Temple and Lehmann bounds for a string-breaking potential for bottom–charm mesons in the p wave

In the continuum in three dimensions, H = −0.4∇² + V(r), in GeV and GeV⁻¹, for a reduced mass of 1.25, with V(r) = −0.5/r + (1 − e^(−0.2r)). Bound the lowest level E with ℓ = 1, using N-term polynomials in r times r² e^(−0.8r) or in r² times r² e^(−0.125r²) as reduced radial functions. Errors are relative to the binding energy below V(∞) = 1.

Bounds are rounded outwards (lower ones down, upper ones up), and Temple's parameter ρ is rounded down. Errors and the gap come from the printed numbers.

Temple's bound, E ≥ ⟨H⟩ − σ²/(ρ − ⟨H⟩) with σ² = ⟨H²⟩ − ⟨H⟩², follows from (H − E)(H − ρ) ≥ 0. It needs a ρ above ⟨H⟩ and no higher than the rest of this sector's spectrum. Interval arithmetic shows V + 0.8/r² ≥ 0.823 + 0.016912896/sinh²(0.22r) − 0.770893904 sech²(0.22r). That Pöschl–Teller potential, a constant plus 0.4[α²s(s − 1)/sinh²(αr) − α²b(b + 1) sech²(αr)] with α = 0.22, s = 1.56 and b = 5.83, adds 0.4[−α²(b − s − 2n)²] to that constant for n nodes. It therefore has its second level at 0.823 + 0.4[−(0.22·2.27)²] ≈ 0.7232, so take ρ = 0.72. For reference, node counting gives 0.494458133 < E < 0.494458134. The tables give the N-term Ritz upper bound, that state's variance and Temple bound, and Lehmann's lower bound. Brackets give errors from the middle of the node count's interval.

For u = r² e^(−0.8r), Hu/u = 0.78/r + 0.744 − e^(−0.2r). ⟨1/r⟩ = 2/5 = 0.4 and ⟨e^(−0.2r)⟩ = 32768/59049 ≈ 0.554929, so ⟨H⟩ ≈ 0.501071. The square is 0.6084/r² + 1.16064/r + 0.553536 − 1.56e^(−0.2r)/r − 1.488e^(−0.2r) + e^(−0.4r), so ⟨H²⟩ ≈ 0.1297920 + 0.4642560 + 0.5535360 − 0.3895601 − 0.8257343 + 0.3276800 ≈ 0.2599696 and σ² ≈ 0.008897. Temple subtracts 0.008897/0.2189 ≈ 0.04064.
With u normalized and ru added, the matrices of 1, H and H² are S ≈ [[1, 3.125], [3.125, 11.7188]], H ≈ [[0.501071, 1.56353], [1.56353, 6.41802]] and G ≈ [[0.25997, 0.771439], [0.771439, 3.6638]]. From the unrounded entries, Ritz's equation is λ² − 1.28915λ + 0.394883 ≈ 0. Lehmann's bound, the best Temple bound in the span, is the root below ρ of det(G − ρH − λ(H − ρS)), here λ² − 2.51795λ + 0.997544 ≈ 0.
N | Ritz | its σ² | its Temple bound | Lehmann
1 | 0.5011 (1.3%) | 0.00890 | 0.460 (6.8%) | 0.460 (6.8%)
2 | 0.5011 (1.3%) | 0.00858 | 0.461 (6.6%) | 0.4925 (0.39%)
3 | 0.49544 (0.19%) | 0.000865 | 0.4915 (0.59%) | 0.49379 (0.13%)
4 | 0.494498 (0.0079%) | 0.000126 | 0.49393 (0.10%) | 0.49420 (0.051%)
6 | 0.494471 (0.0025%) | 0.0000388 | 0.49429 (0.033%) | 0.494410 (0.0095%)
8 | 0.494458197 (0.000013%) | 3.78×10⁻⁷ | 0.4944565 (0.00032%) | 0.49445727 (0.00017%)
At N = 8 (60 ms), the Ritz state's innermost 1% of probability carries 80% of σ², and its outermost 1% carries 5%. The node count's ρ = 0.735 would take Lehmann's bound to 0.49445734 (0.00016%).

For u = r² e^(−0.125r²), Hu/u = −0.5/r + 1.5 − 0.025r² − e^(−0.2r). ⟨1/r⟩ = 2/(3√π) ≈ 0.376126, ⟨r²⟩ = 10 and ⟨e^(−0.2r)⟩ ≈ 0.558044, so ⟨H⟩ ≈ 0.503893. The square is 0.25/r² − 1.5/r + 2.25 + 0.025r − 0.075r² + 0.000625r⁴ + e^(−0.2r)/r − 3e^(−0.2r) + 0.05r²e^(−0.2r) + e^(−0.4r), so ⟨H²⟩ ≈ 0.041667 − 0.564190 + 2.250000 + 0.075225 − 0.750000 + 0.087500 + 0.225053 − 1.674132 + 0.247478 + 0.322591 ≈ 0.261192 and σ² ≈ 0.007284. Temple subtracts 0.007284/0.2161 ≈ 0.03371.
Adding r²u gives S ≈ [[1, 10], [10, 140]], H ≈ [[0.503893, 5.04593], [5.04593, 82.4308]] and G ≈ [[0.261192, 2.61167], [2.61167, 52.3153]]. From the unrounded entries, Ritz's equation is λ² − 1.30143λ + 0.401870 ≈ 0. Lehmann's is λ² − 1.51215λ + 0.490026 ≈ 0.
N | Ritz | its σ² | its Temple bound | Lehmann
1 | 0.5039 (1.9%) | 0.00728 | 0.470 (4.8%) | 0.470 (4.8%)
2 | 0.5039 (1.9%) | 0.00729 | 0.470 (4.8%) | 0.470 (4.8%)
3 | 0.4964 (0.38%) | 0.00329 | 0.481 (2.7%) | 0.4850 (1.9%)
4 | 0.4961 (0.32%) | 0.00297 | 0.482 (2.5%) | 0.4850 (1.9%)
6 | 0.49501 (0.11%) | 0.00170 | 0.4874 (1.4%) | 0.4890 (1.1%)
8 | 0.49473 (0.054%) | 0.00114 | 0.4896 (0.96%) | 0.4906 (0.76%)
At N = 8 (1.2 s), the Ritz state's innermost 1% of probability carries 70% of σ², and its outermost 1% carries 3%.

With ρ = 0.72, the tables give at best 0.49445727 ≤ E ≤ 0.494458197, a gap of 0.00018%.